A ±J spin glass on the diamond lattice, repeating every 16 sites

The infinite diamond lattice has sites (0,0,0), (1,1,1), repeated with periods (2,2,0), (2,0,2) and (0,2,2), with metric R² = x² + y² + z². Spins σ = ±1 have H = −Σ J σσ′, with bonds on the pairs at R² = 3. The couplings have periods (4,4,0), (4,0,4) and (0,4,4). A cell's sites are a (0,0,0), b (2,2,0), c (1,1,1), d (3,3,1), e (2,0,2), f (0,2,2), g (4,2,2), h (2,4,2), i (3,1,3), j (1,3,3), k (5,3,3), l (3,5,3), m (2,2,4), n (4,4,4), o (3,3,5), p (5,5,5). Two letters name a bond, which may cross into the next cell. Unless listed, J = 1.

Sample 1: J = −1 on ai, bk, bl, ce, dg, ei, ek, gk, hp, kn, ln.
Sample 2: J = −1 on ad, bk, gi, mp, no, np.
Sample 3: J = −1 on dh, fj, gi, gp, hl, jm.
Sample 4: J = −1 on ad, bd, bk, bl, cf, dg, ek, eo, fj, gi, hj, hl, ln, mo, np.

Bound each sample's ground-state energy per cell, E₀, over all configurations of the infinite lattice.

Per cell, E = −S + 2W, where S is the sum of the strengths |J|, and W is that sum over the broken (positive) terms. A loop with a negative product of J is frustrated: it must break a bond. If such loops are weighted so that those through each term add to at most its strength, their total weight is at most W. Those tried here repeat no letter, and loops must close in the infinite lattice.

Sample 1 has S = 32. Its shortest candidates have 6 terms (acbkgi, acblhj, aceomj, acfomi, adblfj, adgpmj, bceigd, bceonl, bdgpnl, bdhpnk, bkeofl, dgimjh, eigpno, eimpnk, fjhpno, fjmpnl, flhpmo, hjmonl), and the best weights give W ≥ 13/3. Breaking bl, jm, np in 2/3 of the cells and ac, bc, bd, fo, gi, mo, mp in 1/3 of the cells would pay for these, but gives acbkgphj only 2/3 of a break. Allowing up to 8 terms (42 candidates) gives 5.
The certificate puts weight 1/2 on acfomi, acbkgi, adblfj, adgpmj, bdhpnk, bceonl, eimpnk, hjmonl, ceigdhjf, ekgphlfo. So E₀ ≥ −32 + 2·5 = −22.
Setting σ = +1 only on e, g, i, m, n, o, p breaks bk, bl, ei, fo, jm, so W = 5 and E₀ = −22. The shortest loops proved 87% of W.

Sample 2 has S = 32. Its shortest candidates have 6 terms (acekgd, acflhd, adblfj, aigphj, bceigd, bceonl, bdgpnl, bkeofl, bkgphl, dgimjh, eigpno, ekgpmo, flhpmo, hjmonl), and the best weights give W ≥ 11/3. Breaking ad, bl, ce, dg, eo, fl, gi, gp, hj, hl, mo in 1/3 of the cells would pay for these, but gives acflhpmi only 2/3 of a break. Allowing up to 8 terms (34 candidates) gives 4.
The certificate puts weight 1/2 on acekgd, aigphj, adblfj, bceonl, ekgpmo, hjmonl, acflhpmi, bcfjmigd. So E₀ ≥ −32 + 2·4 = −24.
Setting σ = +1 only on k, n, and reversing all spins with each step of (4,4,0), breaks fl, gi, gk, ln, so W = 4 and E₀ = −24. The shortest loops proved 92% of W. A ground state can break terms with spare strength only at zero density, and here these are bk, dh, ei, fo, kn, np.

Sample 3 has S = 32. Its shortest candidates have 6 terms (acbkgi, acblhj, aceomj, adblfj, adhpmi, aieofj, bceigd, bdgpnl, bdhpnk, dgimjh, ekgpmo, fjhpno, flhpmo, gimonk), and the best weights give W ≥ 4.
The certificate puts weight 1/2 on aceomj, acbkgi, adhpmi, adblfj, bdgpnl, dgimjh, ekgpmo, fjhpno. So E₀ ≥ −32 + 2·4 = −24.
Setting σ = +1 only on h, j breaks aj, gi, gp, hp, so W = 4 and E₀ = −24. Strength is spare on bc, bk, ce, cf, ei, ek, fl, fo, hl, kn, ln, no.

Sample 4 has S = 32. Its shortest candidates have 6 terms (acblhj, acekgd, acflhd, adhpmi, bceigd, bceonl, bdgpnl, bdhpnk, bkgphl, ceknlf, dgimjh, dgknlh, eigpno, ekgpmo, fjhpno, fjmpnl), and the best weights give W ≥ 4. Breaking ce in every cell and dh, gp, hj, hl, mp, np in 1/2 of the cells would pay for these, but gives acblnomj no break. Allowing up to 8, 10, 14 terms (40, 188, 476 candidates) gives 13/3, 9/2, 9/2.
The certificate puts weight 1/2 on acblhj, ekgpmo; 1/4 on acflhd, acekgd, adhpmi, bdhpnk, bkgphl, bceonl, bceigd, ceknlf, dgimjh, eigpno, fjmpnl, fjhpno, adbknlfjmi, bdgimjfonk. So E₀ ≥ −32 + 2·(9/2) = −23.
Setting σ = −1 only on a, b, c, e, i, j, m, n breaks dg, hl, kn, mp, no, so W = 5 and E₀ ≤ −22. The bounds differ by 10% of the cost 2W, because bdgimjfonk is broken 3 times. Other loops, and larger cells of spins (except copies of one cell with alternating signs), were not tried.

All this took 0.4 s.